Three lower bounds compared for a quartic single well

(a) A particle on the line has H = −d²/dx² + V with V = x⁴/5 + x³/10 − 2x (ħ²/2m = 1). E₀ is its lowest energy. Bound E₀ by a solvable potential, by a factorization and by Temple's inequality.
(b) As in (a), with V = x⁴ + x³/10 − 2x.

Bounds are rounded outwards (lower ones down, upper ones up). Gaps, percentages and ratios of misses come from the rounded numbers as printed.

(a) The harmonic potential V₀ = 49x²/64 − 49x/32 has levels eₙ = (7/8)(2n + 1) − 49/64. Since
  V − V₀ + 7/6 = x⁴/5 + x³/10 − 49x²/64 − 15x/32 + 7/6 = (1/5)(x² + x/4 − 9/4)² + (39/320)(x − 1)² + 31/960 ≥ 0
min–max gives E₀ ≥ 7/64 − 7/6 = −203/192.

For real W(x), integrating ‖ψ′ + Wψ‖² by parts gives H = A†A + U, with A = d/dx + W and U = V + W′ − W². As A†A ≥ 0, E₀ ≥ inf U, and a number lies under U if the difference can be written with no negative term. With W = kx² + bx + a, U = (1/5 − k²)x⁴ + (1/10 − 2bk)x³ − (2ak + b²)x² + (−2ab + 2k − 2)x + b − a², and inf U is largest near a = −1.00, b = 0.576 and k = 0.348. For W = 7x²/20 + 57x/100 − 1,
  W′ = 7x/10 + 57/100 and W² = 49x⁴/400 + 399x³/1000 − 3751x²/10000 − 57x/50 + 1
  U = 31x⁴/400 − 299x³/1000 + 3751x²/10000 − 4x/25 − 43/100
  U + 91/200 = (31/400)(x² − 299x/155 + 1/2)² + (49/10000)(x − 15/14)² + 167x²/38750 ≥ 0
so E₀ ≥ −91/200 = −0.455.

Let E₁ be the next level. The harmonic potential V₀ = x² − 8x/5 has levels eₙ = (2n + 1) − 16/25. Since
  V − V₀ + 8/5 = x⁴/5 + x³/10 − x² − 2x/5 + 8/5 = (1/5)(x² + x/4 − 11/4)² + (7/80)(x − 5/7)² + 3/70 ≥ 0
min–max gives E₁ ≥ 59/25 − 8/5 = 19/25 > 3/4. If E₁ ≥ ρ, then (H − E₀)(H − ρ) ≥ 0, so a state of mean energy η < ρ and variance σ² gives Temple's bounds η − σ²/(ρ − η) ≤ E₀ ≤ η.

For ψ = φ = e^(−3(x − 1)²/4), Hψ = (x⁴/5 + x³/10 − 9x²/4 + 5x/2 − 3/4)φ. Averaging over the normalized φ², x is Gaussian with mean 1 and variance 1/3, so ⟨x⟩ = 1, ⟨x²⟩ = 4/3, ⟨x³⟩ = 2, ⟨x⁴⟩ = 10/3, ⟨x⁵⟩ = 6, ⟨x⁶⟩ = 104/9, ⟨x⁷⟩ = 212/9 and ⟨x⁸⟩ = 1364/27. Then
  (ψ, Hψ) = ⟨x⁴/5 + x³/10 − 9x²/4 + 5x/2 − 3/4⟩ = 2/3 + 1/5 − 3 + 5/2 − 3/4 = −23/60
  ‖Hψ‖² = ⟨x⁸/25 + x⁷/25 − 89x⁶/100 + 11x⁵/20 + 421x⁴/80 − 57x³/5 + 77x²/8 − 15x/4 + 9/16⟩ = 1364/675 + 212/225 − 2314/225 + 33/10 + 421/24 − 114/5 + 77/6 − 15/4 + 9/16 = 3953/10800
so η = −23/60 and σ² = 3953/10800 − (23/60)² = 1183/5400. Thus E₀ ≥ −23/60 − (1183/5400)/(3/4 + 23/60) = −3529/6120 > −0.577.

So −0.455 ≤ E₀ ≤ −0.383, a gap of 5.1% of the zero-point energy (1.40). Numerically (uncertified) E₀ ≈ −0.4160. On the same scale the lower bounds −1.058, −0.455 and −0.577 miss it by 46%, 2.8% and 12%, and the upper by 2.4%. Here the factorization comes 0.161/0.039 ≈ 4.1 times closer than Temple's inequality.

(b) The harmonic potential V₀ = 36x²/25 − 216x/125 has levels eₙ = (6/5)(2n + 1) − 324/625. Since
  V − V₀ + 7/10 = x⁴ + x³/10 − 36x²/25 − 34x/125 + 7/10 = (x² + x/20 − 4/5)² + (63/400)(x − 64/105)² + 13/8750 ≥ 0
min–max gives E₀ ≥ 426/625 − 7/10 = −23/1250.

With W = kx² + bx + a, U = (1 − k²)x⁴ + (1/10 − 2bk)x³ − (2ak + b²)x² + (−2ab + 2k − 2)x + b − a², and inf U is largest near a = −0.613, b = 0.861 and k = 0.594. For W = 3x²/5 + 4x/5 − 3/5,
  W′ = 6x/5 + 4/5 and W² = 9x⁴/25 + 24x³/25 − 2x²/25 − 24x/25 + 9/25
  U = 16x⁴/25 − 43x³/50 + 2x²/25 + 4x/25 + 11/25
  U − 2/5 = (16/25)(x² − 43x/64 − 1/6)² + (1/320)(x + 8/3)² + x²/768 ≥ 0
so E₀ ≥ 2/5 = 0.4.

The harmonic potential V₀ = 25x²/9 − 50x/27 has levels eₙ = (5/3)(2n + 1) − 25/81. Since
  V − V₀ + 2 = x⁴ + x³/10 − 25x²/9 − 4x/27 + 2 = (x² + x/20 − 7/5)² + (71/3600)(x − 44/213)² + 1126/28755 ≥ 0
min–max gives E₁ ≥ 380/81 − 2 = 218/81 > 8/3.

For ψ = φ = e^(−(x − 1/2)²), (H − 1)ψ = (x⁴ + x³/10 − 4x² + 2x)φ. Averaging over the normalized φ², x is Gaussian with mean 1/2 and variance 1/4, so ⟨x⟩ = 1/2, ⟨x²⟩ = 1/2, ⟨x³⟩ = 1/2, ⟨x⁴⟩ = 5/8, ⟨x⁵⟩ = 13/16, ⟨x⁶⟩ = 19/16, ⟨x⁷⟩ = 29/16 and ⟨x⁸⟩ = 191/64. Then
  (ψ, (H − 1)ψ) = ⟨x⁴ + x³/10 − 4x² + 2x⟩ = 5/8 + 1/20 − 2 + 1 = −13/40
  ‖(H − 1)ψ‖² = ⟨x⁸ + x⁷/5 − 799x⁶/100 + 16x⁵/5 + 82x⁴/5 − 16x³ + 4x²⟩ = 191/64 + 29/80 − 15181/1600 + 13/5 + 41/4 − 8 + 2 = 567/800
so η = 1 − 13/40 = 27/40 and σ² = 567/800 − (13/40)² = 193/320. Thus E₀ ≥ 27/40 − (193/320)/(8/3 − 27/40) = 1779/4780 > 0.372.

So 0.400 ≤ E₀ ≤ 0.675, a gap of 16% of the zero-point energy (1.75). Numerically (uncertified) E₀ ≈ 0.6102. On the same scale the lower bounds −0.019, 0.400 and 0.372 miss it by 36%, 12% and 14%, and the upper by 3.7%. Here the factorization comes 0.2382/0.2102 ≈ 1.1 times closer than Temple's inequality.